Testing a trial state with one node for a Coulomb-plus-quartic potential in four dimensions

A particle in four dimensions has H = −∇² + V with V = r⁴ − 6/r (ħ²/2m = 1). E₀ < E₁ < … are its levels with angular momentum ℓ = 1. Writing ψ = rYf(r), with Y a spherical harmonic, makes f a radial function in 6 dimensions, with ∇²f = f″ + 5f′/r and weight r⁵. The state f = (r − 4/5)φ with φ = r² e^(−5r) has as many nodes as the eigenfunction of E₁, and mean energy C. Prove or refute the claim E₁ ≤ C.

Bounds are rounded outwards (lower ones down, upper ones up). Gaps and percentages come from the rounded numbers as printed.

The variational principle covers the trial state only if it is orthogonal to the exact lowest state. Here f′/φ = −5r + 7 − 8/(5r). Averaging over the normalized φ², ⟨rⁿ⁺¹⟩/⟨rⁿ⟩ = (n + 10)/10, so ⟨1/r²⟩ = 25/18, ⟨1/r⟩ = 10/9, ⟨r⟩ = 1, ⟨r²⟩ = 11/10, ⟨r⁴⟩ = 429/250, ⟨r⁵⟩ = 3003/1250 and ⟨r⁶⟩ = 9009/2500. Then
  norm = ⟨r² − 8r/5 + 16/25⟩ = 11/10 − 8/5 + 16/25 = 7/50
  kinetic = ⟨25r² − 70r + 65 − 112/(5r) + 64/(25r²)⟩ = 55/2 − 70 + 65 − 224/9 + 32/9 = 7/6
  potential = ⟨r⁶ − 8r⁵/5 + 16r⁴/25 − 6r + 48/5 − 96/(25r)⟩ = 9009/2500 − 12012/3125 + 3432/3125 − 6 + 48/5 − 64/15 = 287/1500
so C = (7/6 + 287/1500)/(7/50) = 97/10 = 9.7.

The isotonic potential V₀ = 81r²/16 − 623/(576r²) has levels eₙ = (9/4)(4n + 65/12). Since
  r²(V − V₀ + 79/8) = r⁶ − 81r⁴/16 + 79r²/8 − 6r + 623/576 = (r − 1/3)²[(r² + r/3 − 8/3)² + (71/144)(r − 313/213)² + 335/30672] + (1/16)(r − 119/81)² + 15563/419904 ≥ 0
min–max gives E₁ ≥ 339/16 − 79/8 = 181/16. That exceeds C, so the claim is false.

A second Ritz value is always an upper bound. Take φ = r² e^(−5r) and the orthogonal χ = (r − 1)φ. Matrix elements are taken as (g, Hh) = ∫(g′h′ + Vgh). Averaging over the normalized φ², ⟨rⁿ⁺¹⟩/⟨rⁿ⟩ = (n + 10)/10, so ⟨1/r²⟩ = 25/18, ⟨1/r⟩ = 10/9, ⟨r⟩ = 1, ⟨r²⟩ = 11/10, ⟨r⁴⟩ = 429/250, ⟨r⁵⟩ = 3003/1250 and ⟨r⁶⟩ = 9009/2500. Then
  (φ, Hφ) = ⟨r⁴ + 25 − 26/r + 4/r²⟩ = 429/250 + 25 − 260/9 + 50/9 = 2537/750
  (φ, Hχ) = ⟨r⁵ − r⁴ + 25r − 56 + 32/r − 4/r²⟩ = 3003/1250 − 429/250 + 25 − 56 + 320/9 − 50/9 = −196/625
  (χ, Hχ) = ⟨r⁶ − 2r⁵ + r⁴ + 25r² − 86r + 96 − 38/r + 4/r²⟩ = 9009/2500 − 3003/625 + 429/250 + 55/2 − 86 + 96 − 380/9 + 50/9 = 10111/7500
  ‖χ‖² = ⟨r² − 2r + 1⟩ = 11/10 − 2 + 1 = 1/10
The Ritz values solve (E − 2537/750)(E − 10111/750) = 76832/78125, so E₀ ≤ 1054/125 − √((3787/750)² + 76832/78125) < 3.29 and E₁ ≤ 1054/125 + √((3787/750)² + 76832/78125) < 13.58.

So 11.31 ≤ E₁ ≤ 13.58, a gap of 24% of the spacing E₁ − E₀ (9.33). Numerically (uncertified) E₁ ≈ 12.412. On the same scale the lower bound misses it by 12%, and the upper by 13%.